The mixture A₄B₃C₂ in a two-dimensional trap, with Coulomb forces

Four bosons A of mass 4, three bosons B of mass 3 and two bosons C of mass 3 move in ℝ², each with p²/2m + ½mx² (ħ = ω = 1). A pair at distance r has V = 1/r for AA, V = 1/r for AB, V = 1.5/r for AC, V = 1/r for BB, V = 1.5/r for BC and V = 2.25/r for CC. E is the ground-state energy.

Bounds, including those on the pairs' levels, are rounded outwards (lower ones down, upper ones up). The gap and its percentage come from the printed numbers.

The total mass is 16 + 9 + 6 = 31. Post's identity makes H − 1 a sum of pair terms ½wp² + ½kr² + V, with k = mm′/31 and w = (m + m′)²/(31mm′). Bazley's projection certifies their levels.
pair | number | k | w | √(wk) | first order | level ≥
AA | 6 | 16/31 | 4/31 | 0.2581 | 0.2581 + 2.5066 | 1.4240
AB | 12 | 12/31 | 49/372 | 0.2258 | 0.2258 + 2.3207 | 1.2864
AC | 8 | 12/31 | 49/372 | 0.2258 | 0.2258 + 3.4810 | 1.6263
BB | 3 | 9/31 | 4/31 | 0.1935 | 0.1935 + 2.1708 | 1.1590
BC | 6 | 9/31 | 4/31 | 0.1935 | 0.1935 + 3.2562 | 1.4677
CC | 1 | 9/31 | 4/31 | 0.1935 | 0.1935 + 4.8843 | 1.8720
So E ≥ 1 + 6 × 1.4240 + 12 × 1.2864 + 8 × 1.6263 + 3 × 1.1590 + 6 × 1.4677 + 1.8720 = 52.1464.

The internal kinetic energy of A₄, B₃ and C₂ can be reshared, since any normalized mix of pᵢ − P/N, pⱼ − P′/N′ and two species' relative momentum is conjugate to r, with P and P′ their total momenta. A share s from N bosons of total mass M gives like pairs w = 4s/M, and n unlike pairs √w = Σ√(s(N − 1)²/Mn) + √((M + M′)²/31MM′n). A gives 0.51 (was 16/31) to AA, 0.29 (was 9/31) to AB and 0.2 (was 6/31) to AC; B gives 0.51 (was 16/31) to AB, 0.29 (was 9/31) to BB and 0.2 (was 6/31) to BC; C gives 0.51 (was 16/31) to AC, 0.29 (was 9/31) to BC and 0.2 (was 6/31) to CC (1.1 s to optimize).
pair | w, rounded down | √(wk) | first order | level ≥
AA | 0.51 × 1/4 ≥ 0.12750 | 0.2565 | 0.2565 + 2.5141 | 1.4227
AB | [√(0.29 × 3/64) + √(0.51 × 1/27) + √(625/53568)]² ≥ 0.13107 | 0.2252 | 0.2252 + 2.3236 | 1.2860
AC | [√(0.2 × 9/128) + √(0.51 × 1/48) + √(121/5952)]² ≥ 0.13267 | 0.2266 | 0.2266 + 3.4748 | 1.6270
BB | 0.29 × 4/9 ≥ 0.12888 | 0.1934 | 0.1934 + 2.1714 | 1.1589
BC | [√(0.2 × 2/27) + √(0.29 × 1/36) + √(25/1116)]² ≥ 0.13042 | 0.1946 | 0.1946 + 3.2475 | 1.4686
CC | 0.2 × 2/3 ≥ 0.13333 | 0.1967 | 0.1967 + 4.8445 | 1.8748
Now E ≥ 1 + 6 × 1.4227 + 12 × 1.2860 + 8 × 1.6270 + 3 × 1.1589 + 6 × 1.4686 + 1.8748 = 52.1473.

From above take exp(−½Σar²), with a = 0.11 for AA, 0.089 for AB, 0.07 for AC, 0.057 for BB, 0.029 for BC and −0.0068 for CC. A pair has ⟨r²⟩ = R and ⟨1/r⟩ = √(π/R), where R is its resistance in a network of conductances a. Modes within A have stiffness 4 × 0.11 + 3 × 0.089 + 2 × 0.07 = 0.847, within B have stiffness 4 × 0.089 + 3 × 0.057 + 2 × 0.029 = 0.585 and within C have stiffness 4 × 0.07 + 3 × 0.029 − 2 × 0.0068 = 0.3534. Energies are rounded up.
pair | R | (1/2)a(1/m + 1/m′) | (1/2)kR | ⟨V⟩ | all such pairs
AA | 2/0.847 ≈ 2.3613 | 0.0275 | 0.6094 | 1.1535 | 10.7424
AB | (3/4)/0.847 + (2/3)/0.585 + 1/1.201 ≈ 2.858 | 0.0260 | 0.5532 | 1.0485 | 19.5324
AC | (3/4)/0.847 + (1/2)/0.3534 + 1/0.70962 ≈ 3.7095 | 0.0205 | 0.7180 | 1.3805 | 16.9520
BB | 2/0.585 ≈ 3.4188 | 0.0190 | 0.4963 | 0.9587 | 4.4220
BC | (2/3)/0.585 + (1/2)/0.3534 + 1/0.54137 ≈ 4.4016 | 0.0097 | 0.6390 | 1.2673 | 11.4960
CC | 2/0.3534 ≈ 5.6593 | −0.0022 | 0.8216 | 1.6764 | 2.4958
With the centre of mass, E ≤ 66.6406.

So 52.1473 ≤ E ≤ 66.6406. The gap 14.4933 is 34% of the trial state's Σ|⟨V⟩| = 42.7, and resharing gained little. Gaussians of the unrounded widths overshoot the reshared levels by totals of 2.2032 for AA, 4.0636 for AB, 3.9150 for AC, 0.9448 for BB, 2.7151 for BC and 0.6350 for CC, leaving 0.0166 for the trial state's extra kinetic energy and rounding.

Scaling every V gives:
V for AB | A's share to AB | Post | reshared | upper
0.2/r | 0.29 | 22.775 | 22.776 | 25.233
4/r | 0.29 | 119.509 | 119.508 | 165.452